Order of two Bloch levels at M in a hexagonal lattice with plane group p31m

A particle in the infinite continuum has H = −∇² + V, with

V = C₁ + 0.4 C₂
C₁ = cos 2x + cos 2y + cos(2x − 2y)
C₂ = sin(3x − 2y) + sin(3x − y) − sin(2x − 3y) − sin(2x + y) − sin(x − 3y) − sin(x + 2y)

The coordinates are the phases bᵢ·r of the cell's reciprocal basis, so ∇² = ∂x² + ∂x∂y + ∂y², with energies in units of ħ²b₁²/2m. Reciprocal vectors G = (h, j) have integer entries, and |G|² = h² + hj + j².

At Bloch vector k = (1/2, 0), sector A is even under (x, y) → (−x, −x + y). Sector B is odd under (−x, −x + y). Bound their lowest levels, E_A and E_B, and Δ = E_B − E_A.

Bounds are rounded outwards (lower ones down, upper ones up), and each term in a sum's upper bound is rounded up. Percentages, and bounds on Δ for this V, come from the printed numbers.

Term by term V ≥ −(1×3 + 0.4×6) = −5.4, and subdividing the cell proves V ≥ v = −2.68.

Sector A has symmetrized waves of kinetic energy 0.25, 0.75, 0.75, …, of which eleven are needed.

function | kinetic energy t | mean square
f₁ = cos(x/2) | 0.25 | 1/2
f₂ = cos(3x/2) | 2.25 | 1/2
f₃ = cos(3x/2 − 2y) + cos(x/2 − 2y) | 3.25 | 1
f₄ = sin(5x/2 − y) − sin(3x/2 + y) | 4.75 | 1
f₅ = cos(5x/2 − 2y) + cos(x/2 + 2y) | 5.25 | 1
f₆ = sin(5x/2 − 2y) − sin(x/2 + 2y) | 5.25 | 1
f₇ = cos(5x/2) | 6.25 | 1/2
f₈ = sin(3x/2 − 3y) | 6.75 | 1/2
f₉ = sin(5x/2 − 3y) + sin(x/2 − 3y) | 7.75 | 1
f₁₀ = sin(7x/2 − 2y) − sin(3x/2 + 2y) | 9.25 | 1
f₁₁ = sin(7x/2 − y) − sin(5x/2 + y) | 9.75 | 1

C₁f₁ = (1/2) f₂ + (1/2) f₃ + (1/2) f₅ + (1/2) f₇
C₂f₁ = (1/2) f₄ + (1/2) f₆ − f₈ − (1/2) f₉ + (1/2) f₁₀ + (1/2) f₁₁
Vf₁ = 0.5 f₂ + 0.5 f₃ + 0.2 f₄ + 0.5 f₅ + 0.2 f₆ + 0.5 f₇ − 0.4 f₈ − 0.2 f₉ + 0.2 f₁₀ + 0.2 f₁₁

So f₁ has energy θ = 0.25, and squared couplings (after normalization) w₂ = 0.5² = 0.25, w₃ = 0.5²×2 = 0.5, w₄ = 0.2²×2 = 0.08, w₅ = 0.5²×2 = 0.5, w₆ = 0.2²×2 = 0.08, w₇ = 0.5² = 0.25, w₈ = 0.4² = 0.16, w₉ = 0.2²×2 = 0.08, w₁₀ = 0.2²×2 = 0.08 and w₁₁ = 0.2²×2 = 0.08. W = V − v is nonnegative with mean 2.68 in f₁, so Cauchy–Schwarz gives W ≥ |Wf₁⟩⟨Wf₁|/⟨f₁, Wf₁⟩ (Aronszajn). This rank-one term lifts the lowest level of −∇² + v from −2.43 to at least E, for any E between that and the next level, −1.93, at which Σ w/(t + v − E) ≤ 2.68²/(E + 2.43) − 2.68. At E = −1.94 the left side is 0.25/1.51 + 0.5/2.51 + 0.08/4.01 + 0.58/4.51 + 0.25/5.51 + 0.16/6.01 + 0.08/7.01 + 0.08/8.51 + 0.08/9.01 ≤ 0.166 + 0.200 + 0.020 + 0.129 + 0.046 + 0.027 + 0.012 + 0.010 + 0.009 = 0.619 and the right is at least 11.977, so E_A ≥ −1.94. V averages 0 in f₃, so f₁ + u f₃ has energy (0.25 + 2 u + 6.5 u²)/(1 + 2 u²), and u = −0.16 gives E_A ≤ 0.10.

Sector B starts at t = 0.25, 1.75, 1.75, …, of which ten are needed.

function | t | mean square
g₁ = sin(x/2) | 0.25 | 1/2
g₂ = sin(3x/2) | 2.25 | 1/2
g₃ = sin(3x/2 − 2y) − sin(x/2 − 2y) | 3.25 | 1
g₄ = cos(5x/2 − y) − cos(3x/2 + y) | 4.75 | 1
g₅ = cos(5x/2 − 2y) − cos(x/2 + 2y) | 5.25 | 1
g₆ = sin(5x/2 − 2y) + sin(x/2 + 2y) | 5.25 | 1
g₇ = sin(5x/2) | 6.25 | 1/2
g₈ = cos(5x/2 − 3y) − cos(x/2 − 3y) | 7.75 | 1
g₉ = cos(7x/2 − 2y) − cos(3x/2 + 2y) | 9.25 | 1
g₁₀ = cos(7x/2 − y) − cos(5x/2 + y) | 9.75 | 1

C₁g₁ = −(1/2) g₂ − (1/2) g₃ + (1/2) g₆ + (1/2) g₇
C₂g₁ = (1/2) g₄ + (1/2) g₅ + (1/2) g₈ − (1/2) g₉ − (1/2) g₁₀
Vg₁ = −0.5 g₂ − 0.5 g₃ + 0.2 g₄ + 0.2 g₅ + 0.5 g₆ + 0.5 g₇ + 0.2 g₈ − 0.2 g₉ − 0.2 g₁₀

Here θ = 0.25, and w₂ = 0.5² = 0.25, w₃ = 0.5²×2 = 0.5, w₄ = 0.2²×2 = 0.08, w₅ = 0.2²×2 = 0.08, w₆ = 0.5²×2 = 0.5, w₇ = 0.5² = 0.25, w₈ = 0.2²×2 = 0.08, w₉ = 0.2²×2 = 0.08 and w₁₀ = 0.2²×2 = 0.08. Now W has mean 2.68, and E = −0.94 lies between −2.43 and −0.93. The sum is 0.25/0.51 + 0.5/1.51 + 0.08/3.01 + 0.58/3.51 + 0.25/4.51 + 0.08/6.01 + 0.08/7.51 + 0.08/8.01 ≤ 0.491 + 0.332 + 0.027 + 0.166 + 0.056 + 0.014 + 0.011 + 0.010 = 1.107, against 2.68²/1.49 − 2.68 ≥ 2.14, so E_B ≥ −0.94. V averages 0 in g₃, so g₁ + u g₃ has energy (0.25 − 2 u + 6.5 u²)/(1 + 2 u²), and u = 0.16 gives E_B ≤ 0.10.

So far −1.04 ≤ Δ ≤ 2.04, which leaves the order open. Now let P project on a sector's n functions of least kinetic energy, listed above or not. Ritz's upper bound ignores the rest. Schur's lower bound keeps the couplings to them, but lowers V to −2.68 among them. Aronszajn's lowers W = V + 2.68 ≥ 0 to WP(PWP)⁻¹PW, and also bounds the second level, which Temple's inequality needs.

sector | n | Ritz (upper) | Schur | Aronszajn | Temple | (upper − best lower)/splitting | time
A | 1 | 0.25 | −1.94 | −1.94 | no bound | 6745% | 7 ms
A | 3 | 0.25 | −1.26 | −1.04 | no bound | 3973% | 12 ms
A | 8 | 0.04 | −0.33 | −0.27 | −81.96 | 955% | 4 ms
A | 19 | −0.148 | −0.171 | −0.169 | −0.787 | 65% | 3 ms
A | 45 | −0.16449 | −0.16485 | −0.16484 | −0.18822 | 1.1% | 5 ms
A | 103 | −0.16480492 | −0.16480500 | −0.16480501 | −0.16481687 | 0.00025% | 20 ms
B | 1 | 0.25 | −0.94 | −0.94 | no bound | 3665% | 3 ms
B | 3 | 0.25 | −0.95 | −0.73 | no bound | 3018% | 3 ms
B | 8 | 0.02 | −0.26 | −0.23 | −1.24 | 770% | 3 ms
B | 19 | −0.1261 | −0.1339 | −0.1335 | −0.2245 | 23% | 4 ms
B | 43 | −0.132245 | −0.132343 | −0.132341 | −0.134862 | 0.30% | 7 ms
B | 95 | −0.13233413 | −0.13233421 | −0.13233421 | −0.13233818 | 0.00025% | 18 ms

Hence 0.03247071 ≤ Δ ≤ 0.03247087, and A is lower. Among all the levels at this k (uncertified), E_A is band 1 and E_B is band 2.

First-order perturbation theory gives Δ = 0, missing the splitting. Second order gives 0.25 − 0.25/2 − 0.5/3 − 0.08/4.5 − 0.58/5 − 0.25/6 − 0.16/6.5 − 0.08/7.5 − 0.08/9 − 0.08/9.5 ≈ −0.2697 for A, which is provably too low, by about 323% of |Δ|. For B it gives 0.25 − 0.25/2 − 0.5/3 − 0.08/4.5 − 0.58/5 − 0.25/6 − 0.08/7.5 − 0.08/9 − 0.08/9.5 ≈ −0.2451, which is provably too low, by about 347% of |Δ|.

By Hellmann–Feynman, ⟨C⟩ is a level's slope in that term's amplitude. Every term has mean 0 in f₁ and g₁. The means in the converged states are uncertified, and the last column is proved.

term | mean in state A | in state B | Δ without the term
C₁ | −0.54 | −0.55 | [0.0251, 0.0252]
C₂ | −0.51 | −0.36 | [−0.000001, 0.000001]